Lowest level of a quantum-well structure with 200 meV barriers

In this cross-section the outer rectangles reach to infinity. The inner columns are 5, 3 and 5 nm wide, and the inner rows, from the top, 3 and 3 nm high.

  1    2    3   [4]   5
  6   [7]  [8]  [9]  10
 11  [12] [13] [14] [15]
 16  [17]  18   19   20

Brackets mark the well material, with V = 0 and effective mass m = 0.2. Elsewhere V = 200 meV and m = 0.22. Bound the lowest level E of −∇·c∇ + V in the plane, where c = (38.1/m) meV·nm², and its binding energy below the continuum of the quantum wells. Where is the coarse lower bound's slack?

Bounds, including those on the binding energy, are rounded outwards (lower ones down, upper ones up). Gaps and binding energies come from the printed bounds.

In meV and nm, c = 190.5 in the well and 173.2 outside. Motion along any one column or row costs at least that line's one-dimensional lowest level ε.

line | well widths | ε ≥
column 1, 6, 11, 16 | no well | 200
column 2, 7, 12, 17 | unbounded | 0
column 3, 8, 13, 18 | 6 nm | 28.7
column 4, 9, 14, 19 | unbounded | 0
column 5, 10, 15, 20 | 3 nm | 70.4
row 1, 2, 3, 4, 5 | 5 nm | 37.2
row 6, 7, 8, 9, 10 | 13 nm | 8.2
row 11, 12, 13, 14, 15 | unbounded | 0
row 16, 17, 18, 19, 20 | 5 nm | 37.2

The outermost lines put the continuum's edge between 37.2615 and 37.2616. With ε as the potential along the other axis, and the smaller c throughout, the adiabatic bound is E ≥ 15.7 by columns and 18.1 by rows. Hard walls around a 13×6 nm rectangle give E ≤ 190.5×205π²/6084 ≤ 63.4, too high to show binding.

Hersch's method gives each shared border its own number p, and adds p∫ψ² over that border to the energy on one side and −p∫ψ² on the other, which changes nothing in total. Each rectangle then separates into intervals with these Robin coefficients at their ends (c∂ψ/∂n + pψ = 0), and E is at least the lowest rectangle's level. The table gives each interval's two coefficients and its ground state, with rounded constants and coordinates measured within the rectangle, and adds up the exact levels, each rounded down.

rectangle | x ends: ground state | y ends: ground state | level ≥
1 | (open, −134): exp(0.774x) | (−108, open): exp(−0.624y) | 200 − 103.7 − 67.4 = 28.9
2 | (134, 4): sin(0.265x + 0.33) | (−178, open): exp(−1.03y) | 200 + 12.2 − 183.0 = 29.2
3 | (−4, −114): cosh(0.682x − 0.034) | (−126, open): exp(−0.728y) | 200 − 80.6 − 91.7 = 27.7
4 | (114, 172): sin(0.419(5−x) + 0.43) | (−32, open): exp(−0.168y) | 33.4 − 5.4 = 28.0
5 | (−172, open): exp(−0.993x) | (−12, open): exp(−0.0693y) | 200 − 170.9 − 0.9 = 28.2
6 | (open, −176): exp(1.02x) | (−24, 108): sin(0.224(3−y) + 0.34) | 200 − 178.9 + 8.6 = 29.7
7 | (176, −18): sin(0.179x + 0.19) | (−14, 178): sin(0.337(3−y) + 0.35) | 6.0 + 21.5 = 27.5
8 | (18, −6): cos(0.130x − 0.63) | (0, 126): cos(0.358y) | 3.2 + 24.4 = 27.6
9 | (6, 154): sin(0.272(5−x) + 0.32) | (12, 32): cos(0.266y − 0.23) | 14.1 + 13.4 = 27.5
10 | (−154, open): exp(−0.889x) | (−70, 12): cosh(0.447(3−y) + 0.16) | 200 − 137.0 − 34.6 = 28.4
11 | (open, −178): exp(1.03x) | (16, 24): cos(0.269y − 0.33) | 200 − 183.0 + 12.5 = 29.5
12 | (178, 2): sin(0.266x + 0.28) | (32, 14): cos(0.272y − 0.55) | 13.5 + 14.1 = 27.6
13 | (−2, 12): cos(0.126x + 0.083) | (128, 0): cos(0.360(3−y)) | 3.0 + 24.6 = 27.6
14 | (−12, 72): sin(0.159(5−x) + 0.40) | (176, −12): sin(0.344y + 0.36) | 4.8 + 22.5 = 27.3
15 | (−72, open): exp(−0.378x) | (164, 70): sin(0.537y + 0.56) | −27.3 + 55.0 = 27.7
16 | (open, −172): exp(0.993x) | (open, −16): exp(0.0924y) | 200 − 170.9 − 1.5 = 27.6
17 | (172, 110): sin(0.417x + 0.43) | (open, −32): exp(0.168y) | 33.0 − 5.4 = 27.6
18 | (−110, −8): cosh(0.663(3−x) − 0.070) | (open, −128): exp(0.739y) | 200 − 76.2 − 94.7 = 29.1
19 | (8, 54): cos(0.228x − 0.20) | (open, −176): exp(1.02y) | 200 + 8.9 − 178.9 = 30.0
20 | (−54, open): exp(−0.312x) | (open, −164): exp(0.947y) | 200 − 16.9 − 155.4 = 27.7

Hence E ≥ 27.3, set by rectangle 14. Subdividing tightens this. Each row below uses the optimal p on its grid for the lower bound, and Rayleigh–Ritz with piecewise biquadratic functions for the upper one. Those end in exponential tails.

parts per inner side | per open side | numbers p | lower | upper | gap/binding | time
1 | 1 | 31 | 27.72 | 33.38 | 68% | 6 ms
2 | 2 | 142 | 28.56 | 29.13 | 6.8% | 20 ms
4 | 4 | 604 | 28.81 | 28.96 | 1.8% | 50 ms
8 | 8 | 2488 | 28.903 | 28.936 | 0.40% | 0.3 s
16 | 17 | 10676 | 28.9264 | 28.9346 | 0.098% | 3.0 s

It binds by 8.3269 to 8.3352 meV (the table divides by the first), where the adiabatic bound allows 19.2 and the certificate 10.0.

With undivided rectangles, the best p makes all 20 levels equal, and their Lagrange multipliers act as probabilities. On the best trial state the 20 inequalities have a total slack of 28.9346 − 27.72 ≈ 1.2. The shares, uncertified, are:

rectangle | multiplier | trial probability | slack
9 | 16.4% | 17.2% | 10.0%
12 | 13.7% | 14.3% | 10.2%
8 | 12.5% | 12.5% | 6.7%
13 | 12.3% | 12.4% | 6.5%
14 | 10.2% | 11.4% | 1.8%
4 | 12.0% | 10.1% | 11.3%
7 | 8.0% | 9.0% | 1.4%
17 | 10.6% | 8.5% | 11.5%
3 | 0.9% | 1.0% | 17.9%
18 | 0.9% | 1.0% | 16.7%
15 | 0.8% | 0.7% | 1.6%
19 | 0.3% | 0.4% | 0.7%
10 | 0.3% | 0.4% | 2.5%
2 | 0.3% | 0.3% | 0.7%
the other six together | 0.8% | 0.8% | 0.5%